Boundary terms in a cluster bound for the Kondo lattice model on a chain with triangles and two sites per cell at n = 1

Spin-½ electrons move on an infinite one-dimensional lattice with sites A and B in each cell. Each site i also has a localized spin ½, labelled i′. Each cell's bonds, with the far end's cell offset in brackets, are of three types:
  α: A–B
  β: A–B(1), B–A(1)
  γ: B–B(1)
Coordination numbers are 3 for A, and 5 for B.

  H = −Σ_bonds t T_ij + Σ_sites J_K S_i·S_i′,

with T_ij = Σ_σ (c†_iσ c_jσ + h.c.), n_i = n_i↑ + n_i↓ and S_i the spin at i. Here t = 1 and J_K = 2. There is n = 1 electron per site, and e is the ground-state energy per site.

Take the cluster A0 B0 B1, with sites numbered 1 to 3 in that order. Sites are named by position, so B1 is site B of cell 1. Which equalities between the means of equivalent operators raise its lower bound on e most, starting from equal weights?

Bounds are rounded outwards (lower ones down, upper ones up). Gaps and percentages come from the printed numbers.

Averaging a ground state over the lattice's symmetries keeps its energy and gives equivalent terms equal means. So if a cluster operator h has the same total coefficient, for each type of term, as one cell of H − μ Σ n_i, then 2e − 2μ = ⟨h⟩, which is at least the lowest level λ of h over all sectors of particle number and Sᶻ. Each bound has its own best μ, and a cluster's means refer to a mixture of the lowest states of h with the right density. The cluster has the bonds α 12, β 13, γ 23. Equal weights give
  h = −(T_12 + T_23) − 2 T_13 + 2 S_1·S_1′ + (S_2·S_2′ + S_3·S_3′) − μ[n_1 + 0.5(n_2 + n_3)],
and e ≥ −2.8370 at μ ≈ 0.28. The largest sector has 56 states. Some of the means that should agree are (uncertified)
  S_2·S_2′ −0.607, S_3·S_3′ −0.230;
  n_2 1.101, n_3 0.899.

Upper bounds come from trial states. Uncorrelated sites, filled at random so as to minimize just the on-site terms, have energy −1.5. A Fermi sea among frozen local spins (hardly any net spin) gives e ≤ −1.7063. Matrix-product states of bond dimension 16, 40 and 100 give e ≤ −2.0472, −2.0929 and −2.1062. A gap is the distance from a lower bound to −2.1062, relative to the energy −1.5 + 2.1062 = 0.6062 gained over the uncorrelated sites.

If operators F and G are equivalent in the lattice, a multiple of F − G may be added to h, and the best one forces ⟨F⟩ = ⟨G⟩. We write d_i = n_i↑ n_i↓, X_ij = Σ_σ (c†_iσ c_jσ + h.c.) n_i,−σ and S_ij = ½ c†_i σ c_j + h.c. (σ being the Pauli matrices). For the five types of operator whose means disagree most, among simple ones on up to three orbitals, imposing just the most violated relation gives
  S_3·S_3′ − S_2·S_2′, with mean 0.377: e ≥ −2.7051;
  n_2 S_3·S_3′ − n_3 S_2·S_2′, with mean 0.357: e ≥ −2.7317;
  S_2′·S_23 − S_3′·S_23, with mean 0.259: e ≥ −2.8194;
  X_23 − X_32, with mean 0.205: e ≥ −2.8144;
  n_2 − n_3, with mean 0.202: e ≥ −2.8141.
Each step below makes such trials and keeps the best, reoptimizing all coefficients. An arrow is a translation, and ~ another symmetry.
step | F | G | their sites | ⟨F⟩, ⟨G⟩ before | both after | lower bound | its rise as a share of the starting gap
1 | S_3·S_3′ | S_2·S_2′ | B1 → B0 | −0.230, −0.607 | −0.323 | −2.7051 | 18%
2 | n_3 S_2·S_3′ | n_2 S_2′·S_3 | B1 B0 ~ B0 B1 | 0.079, 0.008 | 0.013 | −2.7017 | 0.5%
3 | d_2 | d_3 | B0 → B1 | 0.183, 0.154 | 0.157 | −2.7016 | 0.01%
4 | S_2·S_3′ | S_2′·S_3 | B0 B1 ~ B0 B1 | 0.046, 0.042 | 0.043 | −2.7015 | 0.01%

Steps 2, 3 and 4 bring in operators that h did not contain. Rounded to three decimals, the final certificate, at μ = 0.781, adds to h
  1.005(S_3·S_3′ − S_2·S_2′) + 0.068(n_3 S_2·S_3′ − n_2 S_2′·S_3) + 0.024(d_2 − d_3) + 0.104(S_2·S_3′ − S_2′·S_3).
With 0, 1, 2, … electrons the lowest levels are about 0.00, −4.27, −6.965, −6.965, −6.965, −5.74, −3.12. The proved minimum gives e ≥ [−6.9649 + 0.781 × 2]/2 ≥ −2.7015.

Optimizing the weights of H's terms imposes 2 relations and gives −2.7049. Whole families (on any orbitals, primed or not) add to that:
family | more relations | lower bound | share of that gap closed
+ n_k S_i·S_j | 3 | −2.7016 | 0.6%
+ S_i·S_j | 1 | −2.7017 | 0.5%
+ d_k S_i·S_j | 3 | −2.7022 | 0.5%
+ d_i | 1 | −2.7034 | 0.3%
+ n_i d_j | 1 | −2.7035 | 0.2%
+ S_k·S_ij | 1 | −2.7038 | 0.2%
+ X_ij | 1 | −2.7039 | 0.2%
+ the families on up to two orbitals together | 4 | −2.7015 | 0.6%
+ the families on up to three orbitals together | 11 | −2.7008 | 0.7%
The single families' largest mismatches at the optimized weights are n_3 S_2·S_3′ 0.073 against n_2 S_2′·S_3 0.009; S_2·S_3′ 0.102 against S_2′·S_3 0.041; d_2 S_3·S_3′ −0.009 against d_3 S_2·S_2′ −0.041; d_3 0.153 against d_2 0.119; n_2 d_3 0.074 against n_3 d_2 0.038; S_2′·S_23 0.123 against S_3′·S_23 0.061; X_23 0.470 against X_32 0.440.
The last row took <0.1 s from a warm start, and the four chosen relations reach 99.5% of its gain over their starting point.

The gap 0.5946 of the best bound splits among the terms of H by the difference of their uncertified means:
term | coefficient per site | mean in the bound | in the best trial state | part of the gap
S_i·S_i′ on A | 1 | −0.3861 | −0.5617 | −0.1756
S_i·S_i′ on B | 1 | −0.3513 | −0.4697 | −0.1184
T_ij on α bonds | −0.5 | 0.6997 | 0.5268 | 0.0865
T_ij on β bonds | −1 | 1.2094 | 0.5621 | 0.6473
T_ij on γ bonds | −0.5 | 0.8083 | 0.4988 | 0.1548

Result: −2.7008 ≤ e ≤ −2.1062, a gap of 98%. The lower bound comes from adding the families on up to three orbitals together, by a separate certificate that is not shown. The best mean-field energy found, −1.7063, is too high by 0.3999 to 0.9945.